A stack of two layers of electrons

Fermions with the Coulomb interaction fill parallel planes, each with density 1/(πr_s²) and a neutralizing background in that plane, with no tunnelling. In Hartree units, we bound the ground-state energy per particle, ε, for d = 20, 50 and 80.

Layer | Height z | Charge | r_s | Flavours | Mass
1 | 0 | −1 | 60 | 2 | 0.5
2 | d | −1 | 30 | 2 | 1

Bounds on ε are rounded outwards (lower ones down, upper ones up). Gaps and the trial's gain come from the printed numbers.

A layer with ν flavours has kinetic energy at least t = 1/(ν m r_s²), and its Fermi sea has the exchange energy −8/(3π√ν r_s). From above, each layer is independently a sea, a polarized sea or a crystal (a polarized determinant of Gaussians on a triangular lattice). Let x be its share of the particles.

Layer | Share x | t | Exchange | Best state | Kinetic | Potential
1 | 1/5 | 0.000278 | −0.0100 | crystal | 0.00154 | −0.01713
2 | 4/5 | 0.000556 | −0.0200 | crystal | 0.00308 | −0.03426
So Σxt = 0.00050 and ε ≤ −0.0280.

From below (Onsager, Lieb–Narnhofer), smear each charge of layer i, and its background, over a ball of radius Rᵢ, and let zᵢⱼ be the layers' distances. By Newton's theorem that can only lower repulsion. The smeared energy is positive, once the self-energies 3x/(5R) are added. A sheet's potential is −2πn|z|, so unsmearing the backgrounds costs xᵢ⟨|zᵢⱼ + h − h′| − zᵢⱼ⟩/r_s,j² for each ordered pair of layers, h and h′ being heights in their balls. Within a layer that's 18xR/(35r_s²). For hollow shells 3/5 and 18/35 become 1/2 and 2/3.

d = 20 | 1 | 2
R | 34 | 30
R/r_s | 0.57 | 1.0
self-energy | 0.00353 | 0.01600
own background | 0.00097 | 0.01371
The overlap 1–2 (34 + 30 > 20) costs 0.00155. So ε ≥ 0.00050 − 0.01953 − 0.01468 − 0.00155, which certifies −0.0353.

d = 50 | 1 | 2
R | 51 | 32
R/r_s | 0.85 | 1.1
self-energy | 0.00235 | 0.01500
own background | 0.00146 | 0.01463
The overlap 1–2 (51 + 32 > 50) costs 0.00018. So ε ≥ 0.00050 − 0.01735 − 0.01609 − 0.00018, which certifies −0.0332.

d = 80 | 1 | 2
R | 64 | 32
R/r_s | 1.1 | 1.1
self-energy | 0.00188 | 0.01500
own background | 0.00183 | 0.01463
The overlap 1–2 costs less than 0.00001. So ε ≥ 0.00050 − 0.01688 − 0.01646 − 0.00001, which certifies −0.0329.

ε ≥ | d = 20 | d = 50 | d = 80
equal shells | −0.0369 (R = 25) | −0.0350 (R = 28) | −0.0350 (R = 28)
unequal shells | −0.0368 | −0.0345 | −0.0342
unequal balls | −0.0353 | −0.0332 | −0.0329
best gap/0.0285, the trial's gain over Σxt | 26% | 18% | 17%